A lower bound on the ²P energy of S¹³⁺, starting from three moments of the distance between electrons

In S¹³⁺, N = 3 electrons move around a fixed nucleus of charge Z = 16. In atomic units their nonrelativistic Hamiltonian is H = Σ h_i + Σ 1/r_ij, with h = −½∇² − Z/r and the second sum over the 3 pairs. We bound E, the lowest energy with total spin S = 1/2, orbital angular momentum L = 1 and even parity, in the continuum and not just in a basis set. H conserves those and the z components of S and L, so we fix them all. States and levels of H always mean those of this sector. Working is shown rounded, but the final bounds have been verified in interval arithmetic from the exact integrals. Bounds on E are rounded outwards, and the windows between them come from the printed numbers. Some other working uses unrounded values, so its last digits may not match, and a number printed as zero may only be small.

Shells and pairs
The levels of h are −Z²/2n², which is −128 for the K shell (1s) and −32 for the L shell (2s and 2p). Call everything orthogonal to them external, or X. There h ≥ −Z²/18 = −14.22. With two K electrons, the remaining one would need l = 1, which has odd parity. The lowest occupation of the shells is KL², with a one-electron energy of −(3/4)Z² = −192. Its only ²P term comes from the configuration 1s 2p².

The mean of any function of r₁₂ in a pair state is a combination of the direct and exchange radial integrals F^k and G^k of its k-th Legendre component. For Z = 1 these are:
integral | r₁₂ | 1/r₁₂ | 1/r₁₂²
F⁰(1s,2s) | 1007/162 | 17/81 | 0.09007
G⁰(1s,2s) | −896/19683 | 16/729 | 512/10935
F⁰(1s,2p) | 2549/486 | 59/243 | 0.08833
G¹(1s,2p) | −896/2187 | 112/2187 | 256/3645
F⁰(2p,2p) | 1815/256 | 93/512 | 11/210
F²(2p,2p) | −165/256 | 45/512 | 2/21

They scale as 1/Z, Z and Z². Here are the pair states at Z = 16, with the mean number of pairs that the ²P term has in each.
pair | number | integrals | ⟨r₁₂⟩ | ⟨1/r₁₂⟩ | ⟨1/r₁₂²⟩
1s2s ¹S | 0 | F⁰ + G⁰ | 0.3857 | 3.709 | 35.04
1s2s ³S | 0 | F⁰ − G⁰ | 0.3913 | 3.007 | 11.07
1s2p ¹P° | 3/2 | F⁰ + (1/3)G¹ | 0.3193 | 4.158 | 28.61
1s2p ³P° | 1/2 | F⁰ − (1/3)G¹ | 0.3363 | 3.612 | 16.62
2p² ³P | 1 | F⁰ − (1/5)F² | 0.4512 | 2.625 | 8.533

The upper bound
Summed over the pairs, the repulsion is (3/2)·4.158 + (1/2)·3.612 + 2.625 = 10.67, so the hydrogenic state has the energy −181.33. With Z − q in place of Z in its orbitals, it has −(3/4)(Z² − q²) + 0.6667(Z − q). That is least at q = 0.444, and gives E ≤ −181.48. Hydrogenic orbitals with the separate charges 16 for 1s and 14.7 for 2p give E ≤ −181.77.

A first lower bound
Bazley's inequality says that 1/r₁₂ ≥ Π(Π r₁₂ Π)⁻¹Π for any projector Π on pair states. For each pair we may choose Π according to where the other electrons are, since that commutes with everything that acts on the pair. Take Π to project on the KL or LL pair states, whichever makes the number of K electrons 1, and Π = 0 if neither does. The resulting Hamiltonian conserves the occupation of the shells. With one K electron, each pair within the K and L shells keeps a repulsion of 1/⟨r₁₂⟩. All other pairs keep nothing.

In KL² the repulsion kept is (3/2)·3.132 + (1/2)·2.973 + 2.216 = 8.40, which gives an energy of −183.60. Each other occupation that occurs in the sector has a floor under its energy.
occupation | one-electron energy ≥ | lowest term | repulsion kept | floor
KLX | −174.22 | 1s 2s ³S | 2.56 | −171.67
KX² | −156.44 | – | 0 | −156.44
L³ | −96.00 | – | 0 | −96.00
L²X | −78.22 | – | 0 | −78.22
LX² | −60.44 | – | 0 | −60.44
The only remaining occupation that symmetry doesn't rule out is X³, with a floor of −42.67.
Every floor is higher, so E ≥ −183.60.

Spending the spare energy
The other occupations have energy to spare, and we can trade it for more repulsion in the lowest one. Write V = 1/r₁₂, W = Π(Π r₁₂ Π)⁻¹Π and Q = 1 − Π. Bazley's inequality loses Δ = ΠVΠ − W. For any operator Y, expanding (1 − r₁₂Y)†V(1 − r₁₂Y) ≥ 0 gives V ≥ Y + Y† − Y†r₁₂Y. With Y = (1 − τ)W + τVΠ, that is V ≥ ΠVΠ − (1 − τ)²Δ + τ(QVΠ + ΠVQ). The last term takes the pair out of Π, and we remove it by completing a square with any κ > 0:
V ≥ ΠVΠ − (1 − τ)²Δ − τ²σ²/κ − κQ, where σ² = ΠV²Π − (ΠVΠ)².
The best τ is Δκ/(Δκ + σ²), which recovers τΔ. In return, a pair that is outside Π now attracts with strength κ. We use this only where the other electrons' shells are those of KL² less a pair in Π, with its own κ and τ for KL and LL pairs, and keep Bazley's inequality elsewhere.

For example, 1s2p ¹P° has Δ = 4.158 − 1/0.3193 = 1.03 and σ² = 28.61 − 4.158² = 11.3. For small κ a class of pairs recovers about κΔ²/σ². Q can be divided as well. Let a pair with both electrons external pay κ′ in place of κ. If σ′² is the share of σ² that comes from such states, then σ²/κ becomes (σ² − σ′²)/κ + σ′²/κ′. Finding σ′² takes further exact integrals, beyond the three moments. Summed over the pairs:
pairs | Δ | σ² | σ′² | Δ²/σ²
KL | 1.86 | 18.8 | 7.81 | 0.18
LL | 0.409 | 1.64 | 0.923 | 0.10

Each other occupation pays for every pair whose removal leaves the same shells as removing a pair from KL². Its spare energy, the height of its floor above −183.60, has to cover both that payment and the gain in the bound.
occupation | spare energy | payment
KLX | 11.93 | κ_KL + κ_LL
KX² | 27.15 | κ′_LL
L³ | 87.60 | 3κ_KL
L²X | 105.4 | 2κ_KL
LX² | 123.2 | κ′_KL

The occupation with the least to spare for each payment is KLX. A unit of its spare energy buys at first 0.18 from KL pairs or 0.10 from LL pairs, if κ′ = κ. We optimize the prices in several forms, to two digits, and note which occupation has the least left over.
form | κ_KL | κ_LL | κ′_KL | κ′_LL | least left over | gain
all equal | 5.5 | 5.5 | 5.5 | 5.5 | KLX | 0.89
only KL pairs | 11 | 0 | 11 | 0 | KLX | 0.93
only LL pairs | 0 | 11 | 0 | 11 | KLX | 0.30
κ′ = κ in each class | 9.2 | 1.7 | 9.2 | 1.7 | KLX | 1.01
all free | 8.7 | 1.9 | 120 | 25 | KLX | 1.29

The proof
KL pairs: σ²/κ is 11.0/8.7 + 7.81/120 = 1.32, so take τ = 0.58 ≈ 1.86/(1.86 + 1.32). The loss is 0.42²·1.86 + 0.58²·1.32 = 0.773.
LL pairs: σ²/κ is 0.719/1.9 + 0.923/25 = 0.415, so take τ = 0.50 ≈ 0.409/(0.409 + 0.415). The loss is 0.50²·0.409 + 0.50²·0.415 = 0.206.
So KL² keeps a repulsion of 10.67 − 0.98 = 9.69, for an energy of −182.31. After paying, the lowest other floors are −171.67 − 8.7 − 1.9 = −182.27 for KLX, −156.44 − 25 = −181.44 for KX² and −60.44 − 120 = −180.44 for LX².

Result
−182.32 ≤ E ≤ −181.77. The window of 0.55 is 5.2% of the hydrogenic state's repulsion, where Bazley's inequality alone left 1.83. For comparison, we try the hydrogenic states of two other terms, each at its best q. Only 1s 2s 2p ⁴P° comes out below our window. It has a repulsion of 0.5465Z, so with q = 0.364 its energy is at most −183.35. That proves that the lowest ²P state lies at least 1.03 above the lowest ⁴P° state.